How heavy must a charge −3/4 be to bind to a one-electron ion of nuclear charge 0.96?

In atomic units and in the continuum, two distinguishable particles around a fixed centre 3 have H = p₁²/2 + p₂²/(2m) − 0.96/r₁₃ − 0.72/r₂₃ + 3/(4r₁₂). Bound m*, the infimum of the masses m for which H has a level below its continuum.

Final and intermediate bounds are rounded outwards (lower ones down, upper ones up), with their coefficients rounded in the safe direction. Gaps come from the printed bounds.

1. Projection. For m ≤ 4/3 the threshold is −0.4608, and states with particle 1 outside e^(−0.96r) have at least −0.1152 − 0.2592m ≥ −0.4608. With P the projector on that orbital, 1/r₁₂ ≥ P/√(r² + 1.81²), where r = r₂₃, by Cauchy–Schwarz and ⟨r₁₃²⟩ = 625/192 ≤ 1.81². So nothing binds unless particle 2 binds in −W, with rW = (3/4)(0.96 − u/√(1 + u²)) and u = r/1.81. W is positive only for u < 24/7.

2. Hardy. Nothing binds if r²W ≤ 1/(8m). The slope of u²/√(1 + u²) is u(u² + 2)/(1 + u²)^(3/2), which rises until u = √2 and then stays above 1. The maximum of 0.96u − u²/√(1 + u²) lies at or below u = 0.71, since 0.71·2.5041/1.5041^(3/2) ≥ 0.96. There it equals u²/(1 + u²)^(3/2), which increases up to √2. So it's at most 0.71²/1.5041^(3/2) ≤ 0.274, and m* ≥ 1/(8·(3/4)·1.81·0.274) ≥ 0.336.

3. Bargmann. Binding needs 2m∫rW₊dr > 1. The integral is (3/4)·1.81·[0.96u − √(1 + u²)] between 0 and 24/7, or 0.9774, so m* ≥ 1/(2·0.9774) = 2500/4887 ≥ 0.511.

4. Glaser, Grosse, Martin and Thirring. Binding needs 6m²∫r³W₊²dr ≥ 1. Here ∫u(0.96 − u/√(1 + u²))₊²du = 0.9608·(24/7)² − 0.96·((24/7)·(25/7) − ln(7)) − ln(25/7) ≤ 0.135, so m* ≥ 1/((3/4)·1.81·√(6·0.135)) = 4000/4887 ≥ 0.818.

5. Binding at m = 1.4. The two atoms now lie at −0.4608 and −0.36288, and E is the bottom of H's spectrum. Any state's mean energy bounds E from above. Put r₁₂ = x + y, r₁₃ = x + z, r₂₃ = y + z, with volume r₁₂r₁₃r₂₃ dx dy dz. For the weight exp(−αx − βy − γz), let Π = αβγ. In units of 1/Π³, the overlap (the integral of 1) is 2(α + β + γ)(αβ + αγ + βγ) − 4Π, and the integral of 1/r₁₂ is 2α²β² + (α + β + γ)Π. By parts, ψ = e^(−F) has ⟨p²⟩ = ⟨∇²F⟩/2. Between two exponentials with exponents a, b and a′, b′ at a particle, its p² gives (a + b)(a′ + b′) − (ab′ + a′b)(1 − cos θ), with θ the angle there, and the integral of 1 − cos θ₁ is 4α²(β + γ). Take ψ = φ + 2χ/3, with φ = exp(2r₁₂ − 7r₁₃ − 12r₂₃) and χ = exp(r₁₂ − 11r₁₃ − 4r₂₃).
φ² has (α, β, γ) = (10, 20, 38), Π = 7600 and overlap 2·68·1340 − 4·7600 = 151840. 1/r₁₂ gives 2·200² + 516800 = 596800, 1/r₁₃ gives 2·380² + 516800 = 805600 and 1/r₂₃ gives 2·760² + 516800 = 1672000.
Then p₁² gives −2·596800 + 7·805600 = 4445600 and p₂² gives −2·596800 + 12·1672000 = 18870400. The kinetic energy is (1/2)·4445600 + (5/14)·18870400 = 62735600/7 and the net attraction is −(3/4)·596800 + 0.96·805600 + 0.72·1672000 = 1529616.
φχ has (α, β, γ) = (15, 13, 34), Π = 6630 and overlap 2·62·1147 − 4·6630 = 115708. 1/r₁₂ gives 2·195² + 411060 = 487110, 1/r₁₃ gives 2·510² + 411060 = 931260 and 1/r₂₃ gives 2·442² + 411060 = 801788. The three 1 − cos θ give 42300, 33124 and 129472.
Then p₁² gives 50·115708 + 29·42300 = 7012100 and p₂² gives 30·115708 + 20·33124 = 4133720. The kinetic energy is (1/2)·7012100 + (5/14)·4133720 = 34876650/7 and the net attraction is −(3/4)·487110 + 0.96·931260 + 0.72·801788 = 1105964.46.
χ² has (α, β, γ) = (20, 6, 30), Π = 3600 and overlap 2·56·900 − 4·3600 = 86400. 1/r₁₂ gives 2·120² + 201600 = 230400, 1/r₁₃ gives 2·600² + 201600 = 921600 and 1/r₂₃ gives 2·180² + 201600 = 266400.
Then p₁² gives −230400 + 11·921600 = 9907200 and p₂² gives −230400 + 4·266400 = 835200. The kinetic energy is (1/2)·9907200 + (5/14)·835200 = 36763200/7 and the net attraction is −(3/4)·230400 + 0.96·921600 + 0.72·266400 = 903744.
Relative to φ², the other two have the weights (4/3)·(760/663)³ ≈ 2.008348 and (4/9)·(19/9)³ ≈ 4.181680. The sums are about 745519 for the norm, 40930300 for the kinetic energy and 7529950 for the attraction.
Multiplying the exponents by λ gives ⟨H⟩ ≤ 54.9018λ² − 10.1002λ. At λ ≈ 0.09198, E ≤ −10.1002²/(4·54.9018) ≤ −0.46452. That is below −0.4608.

Result: 0.818 ≤ m* ≤ 1.4. Relative to the mass at which the two atoms are degenerate, 16/9, the gaps are 59.85% (Hardy), 50.0% (Bargmann) and 32.7% (squared potential).

Second case. Two distinguishable particles around a fixed centre 3 have H = p₁²/2 + p₂²/(2m) − 0.96/r₁₃ − 0.768/r₂₃ + 0.8/r₁₂.

1. Projection. For m ≤ 75/64 the threshold is −0.4608, and states with particle 1 outside e^(−0.96r) have at least −0.1152 − 0.294912m ≥ −0.4608. With P the projector on that orbital, 1/r₁₂ ≥ P/√(r² + 1.81²), where r = r₂₃, by Cauchy–Schwarz and ⟨r₁₃²⟩ = 625/192 ≤ 1.81². So nothing binds unless particle 2 binds in −W, with rW = 0.8(0.96 − u/√(1 + u²)) and u = r/1.81. W is positive only for u < 24/7.

2. Hardy. Nothing binds if r²W ≤ 1/(8m). The maximum of 0.96u − u²/√(1 + u²) lies at or below u = 0.71, since 0.71·2.5041/1.5041^(3/2) ≥ 0.96. There it equals u²/(1 + u²)^(3/2), which increases up to √2. So it's at most 0.71²/1.5041^(3/2) ≤ 0.274, and m* ≥ 1/(8·0.8·1.81·0.274) ≥ 0.315.

3. Bargmann. Binding needs 2m∫rW₊dr > 1. The integral is 0.8·1.81·[0.96u − √(1 + u²)] between 0 and 24/7, or 1.04256, so m* ≥ 1/(2·1.04256) = 3125/6516 ≥ 0.479.

4. Glaser, Grosse, Martin and Thirring. Binding needs 6m²∫r³W₊²dr ≥ 1. Here ∫u(0.96 − u/√(1 + u²))₊²du = 0.9608·(24/7)² − 0.96·((24/7)·(25/7) − ln(7)) − ln(25/7) ≤ 0.135, so m* ≥ 1/(0.8·1.81·√(6·0.135)) = 1250/1629 ≥ 0.767.

5. Binding at m = 1.3. The two atoms now lie at −0.4608 and −0.3833856, and E is the bottom of H's spectrum. Take ψ = φ + 0.9χ, with φ = exp(2r₁₂ − 6r₁₃ − 11r₂₃) and χ = exp(r₁₂ − 10r₁₃ − 4r₂₃).
φ² has (α, β, γ) = (8, 18, 34), Π = 4896 and overlap 2·60·1028 − 4·4896 = 103776. 1/r₁₂ gives 2·144² + 293760 = 335232, 1/r₁₃ gives 2·272² + 293760 = 441728 and 1/r₂₃ gives 2·612² + 293760 = 1042848.
Then p₁² gives −2·335232 + 6·441728 = 1979904 and p₂² gives −2·335232 + 11·1042848 = 10800864. The kinetic energy is (1/2)·1979904 + (5/13)·10800864 = 66873696/13 and the net attraction is −0.8·335232 + 0.96·441728 + 0.768·1042848 = 956780.544.
φχ has (α, β, γ) = (13, 12, 31), Π = 4836 and overlap 2·56·931 − 4·4836 = 84928. 1/r₁₂ gives 2·156² + 270816 = 319488, 1/r₁₃ gives 2·403² + 270816 = 595634 and 1/r₂₃ gives 2·372² + 270816 = 547584. The three 1 − cos θ give 29068, 25344 and 96100.
Then p₁² gives 36·84928 + 26·29068 = 3813176 and p₂² gives 27·84928 + 19·25344 = 2774592. The kinetic energy is (1/2)·3813176 + (5/13)·2774592 = 38658604/13 and the net attraction is −0.8·319488 + 0.96·595634 + 0.768·547584 = 736762.752.
χ² has (α, β, γ) = (18, 6, 28), Π = 3024 and overlap 2·52·780 − 4·3024 = 69024. 1/r₁₂ gives 2·108² + 157248 = 180576, 1/r₁₃ gives 2·504² + 157248 = 665280 and 1/r₂₃ gives 2·168² + 157248 = 213696.
Then p₁² gives −180576 + 10·665280 = 6472224 and p₂² gives −180576 + 4·213696 = 674208. The kinetic energy is (1/2)·6472224 + (5/13)·674208 = 45440496/13 and the net attraction is −0.8·180576 + 0.96·665280 + 0.768·213696 = 658326.528.
Relative to φ², the other two have the weights 1.8·(408/403)³ ≈ 1.8678322 and 0.81·(34/21)³ ≈ 3.4376676. The sums are about 499688.82 for the norm, 22714677 for the kinetic energy and 4596037.5 for the attraction.
Multiplying the exponents by λ gives ⟨H⟩ ≤ 45.4577λ² − 9.19779λ. At λ ≈ 0.1012, E ≤ −9.19779²/(4·45.4577) ≤ −0.46526. That is below −0.4608.

Result: 0.767 ≤ m* ≤ 1.3. Relative to the mass at which the two atoms are degenerate, 25/16, the gaps are 63.0% (Hardy), 52.5% (Bargmann) and 34.1% (squared potential).